Kerr modes with hopping on an infinite decorated chain of three sites per cell

The a are boson annihilation operators, with no limit on the numbers n = a†a. H is the sum of h over all shifts of the site numbers by multiples of 3. Enclose the ground-state energy per cell, e₀, for
  (a) h = −8a₁†a₁ − 8a₂†a₂ − 8a₃†a₃ + 3a₁†²a₁² + a₂†²a₂² + 3a₃†²a₃² − (3a₂†a₁ + 2a₃†a₁ + 4a₅†a₁ + 3a₁² + 2a₄†a₂ + 4a₅†a₂ + 8a₂² + 6a₃² + h.c.)
  (b) h = a₁†a₁ + 3a₁†²a₁² + 3a₂†²a₂² + a₃†²a₃² − (6a₂†a₁ + 3a₃†a₁ + 3a₅†a₁ + 2a₄†a₂ + 2a₅†a₂ + 6a₂² + h.c.)
  (c) h = −4a₃†a₃ + a₁†²a₁² + a₂†²a₂² + a₃†²a₃² − (2a₂†a₁ + 3a₃†a₁ + 6a₅†a₁ + 6a₁² + 3a₄†a₂ + 2a₅†a₂ + 6a₂² + h.c.)
  (d) h = −4a₁†a₁ + a₂†a₂ + a₃†a₃ + 3a₁†²a₁² + 2a₂†²a₂² + a₃†²a₃² − (3a₂†a₁ + 4a₃†a₁ + 3a₅†a₁ + 8a₁² + 2a₄†a₂ + 3a₅†a₂ + 3a₂² + 3a₃² + h.c.)

(a) With |A|² = A†A, put each term that changes the n's into a square:
  (3/2)|2a₁ − a₂|² = 6a₁†a₁ + (3/2)a₂†a₂ − (3a₂†a₁ + h.c.)
  2|a₁ − a₃|² = 2a₁†a₁ + 2a₃†a₃ − (2a₃†a₁ + h.c.)
  2|2a₁ − a₅|² = 8a₁†a₁ + 2a₅†a₅ − (4a₅†a₁ + h.c.)
  |a₂ − 2a₄|² = a₂†a₂ + 4a₄†a₄ − (2a₄†a₂ + h.c.)
  4|a₂ − a₅|² = 4a₂†a₂ + 4a₅†a₅ − (4a₅†a₂ + h.c.)
  (3/5)|−5 + a₁²|² = 15 + (3/5)a₁†²a₁² − (3a₁² + h.c.)
  (2/3)|−12 + a₂²|² = 96 + (2/3)a₂†²a₂² − (8a₂² + h.c.)
  (3/2)|−4 + a₃²|² = 24 + (3/2)a₃†²a₃² − (6a₃² + h.c.)
Since a†²a² = n(n − 1), what is left, up to shifts, is −135 and a function of each whole number n:
  (12/5)n₁(n₁ − 1) − 28n₁ ≥ −96, at n₁ = 6
  (1/3)n₂(n₂ − 1) − (41/2)n₂ ≥ −651/2, at n₂ = 31
  (3/2)n₃(n₃ − 1) − 10n₃ ≥ −22, at n₃ = 4
The squares are nonnegative, so adding all this gives e₀ ≥ −1157/2 = −578.5.

For an upper bound, take coherent states with α = (2.5, 4.5, 2) in every cell, which replace each a and a† by its α. Then ⟨h⟩ = −8·6.25 − 8·20.25 − 8·4 + 3·39.0625 + 410.0625 + 3·16 − 6·11.25 − 4·5 − 8·11.25 − 6·6.25 − 4·11.25 − 8·20.25 − 16·20.25 − 12·4 = −462.75.

Hence −578.5 ≤ e₀ ≤ −462.75, a gap of 25% of the trial energy's depth below the vacuum (at 0).

(b) Take
  (3/10)|5a₁ − 4a₂|² = (15/2)a₁†a₁ + (24/5)a₂†a₂ − (6a₂†a₁ + h.c.)
  (1/4)|3a₁ − 4a₃|² = (9/4)a₁†a₁ + 4a₃†a₃ − (3a₃†a₁ + h.c.)
  3|a₁ − a₅|² = 3a₁†a₁ + 3a₅†a₅ − (3a₅†a₁ + h.c.)
  (1/6)|3a₂ − 4a₄|² = (3/2)a₂†a₂ + (8/3)a₄†a₄ − (2a₄†a₂ + h.c.)
  2|a₂ − a₅|² = 2a₂†a₂ + 2a₅†a₅ − (2a₅†a₂ + h.c.)
  (1/3)|−9 + 2a₂²|² = 27 + (4/3)a₂†²a₂² − (6a₂² + h.c.)
What is left, up to shifts, is −27 and
  3n₁(n₁ − 1) − (173/12)n₁ ≥ −101/4, at n₁ = 3
  (5/3)n₂(n₂ − 1) − (133/10)n₂ ≥ −166/5, at n₂ = 4
  n₃(n₃ − 1) − 4n₃ ≥ −6, at n₃ = 2
So e₀ ≥ −91.45.

For an upper bound, take coherent states with α = (1.5, 2, 1.5) in every cell. Then ⟨h⟩ = 2.25 + 3·5.0625 + 3·16 + 5.0625 − 12·3 − 6·2.25 − 6·3 − 4·3 − 4·4 − 12·4 = −73.

Hence −91.45 ≤ e₀ ≤ −73, a gap of 25% of the trial energy's depth below the vacuum (at 0).

(c) Take
  2|a₁ − a₂|² = 2a₁†a₁ + 2a₂†a₂ − (2a₂†a₁ + h.c.)
  (1/2)|2a₁ − 3a₃|² = 2a₁†a₁ + (9/2)a₃†a₃ − (3a₃†a₁ + h.c.)
  6|a₁ − a₅|² = 6a₁†a₁ + 6a₅†a₅ − (6a₅†a₁ + h.c.)
  3|a₂ − a₄|² = 3a₂†a₂ + 3a₄†a₄ − (3a₄†a₂ + h.c.)
  2|a₂ − a₅|² = 2a₂†a₂ + 2a₅†a₅ − (2a₅†a₂ + h.c.)
  (1/2)|−12 + a₁²|² = 72 + (1/2)a₁†²a₁² − (6a₁² + h.c.)
  (1/2)|−12 + a₂²|² = 72 + (1/2)a₂†²a₂² − (6a₂² + h.c.)
What is left, up to shifts, is −144 and
  (1/2)n₁(n₁ − 1) − 13n₁ ≥ −91, at n₁ = 13
  (1/2)n₂(n₂ − 1) − 15n₂ ≥ −120, at n₂ = 15
  n₃(n₃ − 1) − (17/2)n₃ ≥ −45/2, at n₃ = 5
So e₀ ≥ −755/2 = −377.5.

For an upper bound, take coherent states with α = (3.5, 3.5, 2) in every cell. Then ⟨h⟩ = −4·4 + 150.0625 + 150.0625 + 16 − 4·12.25 − 6·7 − 12·12.25 − 12·12.25 − 6·12.25 − 4·12.25 − 12·12.25 = −354.375.

Hence −377.5 ≤ e₀ ≤ −354.375, a gap of 6.5% of the trial energy's depth below the vacuum (at 0).

(d) Take
  3|a₁ − a₂|² = 3a₁†a₁ + 3a₂†a₂ − (3a₂†a₁ + h.c.)
  4|a₁ − a₃|² = 4a₁†a₁ + 4a₃†a₃ − (4a₃†a₁ + h.c.)
  3|a₁ − a₅|² = 3a₁†a₁ + 3a₅†a₅ − (3a₅†a₁ + h.c.)
  2|a₂ − a₄|² = 2a₂†a₂ + 2a₄†a₄ − (2a₄†a₂ + h.c.)
  3|a₂ − a₅|² = 3a₂†a₂ + 3a₅†a₅ − (3a₅†a₂ + h.c.)
  (8/5)|−5 + a₁²|² = 40 + (8/5)a₁†²a₁² − (8a₁² + h.c.)
  (3/5)|−5 + a₂²|² = 15 + (3/5)a₂†²a₂² − (3a₂² + h.c.)
  (3/5)|−5 + a₃²|² = 15 + (3/5)a₃†²a₃² − (3a₃² + h.c.)
What is left, up to shifts, is −70 and
  (7/5)n₁(n₁ − 1) − 16n₁ ≥ −54, at n₁ = 6
  (7/5)n₂(n₂ − 1) − 13n₂ ≥ −37, at n₂ = 5
  (2/5)n₃(n₃ − 1) − 3n₃ ≥ −36/5, at n₃ = 4
So e₀ ≥ −841/5 = −168.2.

For an upper bound, take coherent states with α = (2.2, 2.2, 2.2) in every cell. Then ⟨h⟩ = −4·4.84 + 4.84 + 4.84 + 3·23.4256 + 2·23.4256 + 23.4256 − 6·4.84 − 8·4.84 − 6·4.84 − 16·4.84 − 4·4.84 − 6·4.84 − 6·4.84 − 6·4.84 = −149.8464.

Hence −168.2 ≤ e₀ ≤ −149.8464, a gap of 12% of the trial energy's depth below the vacuum (at 0).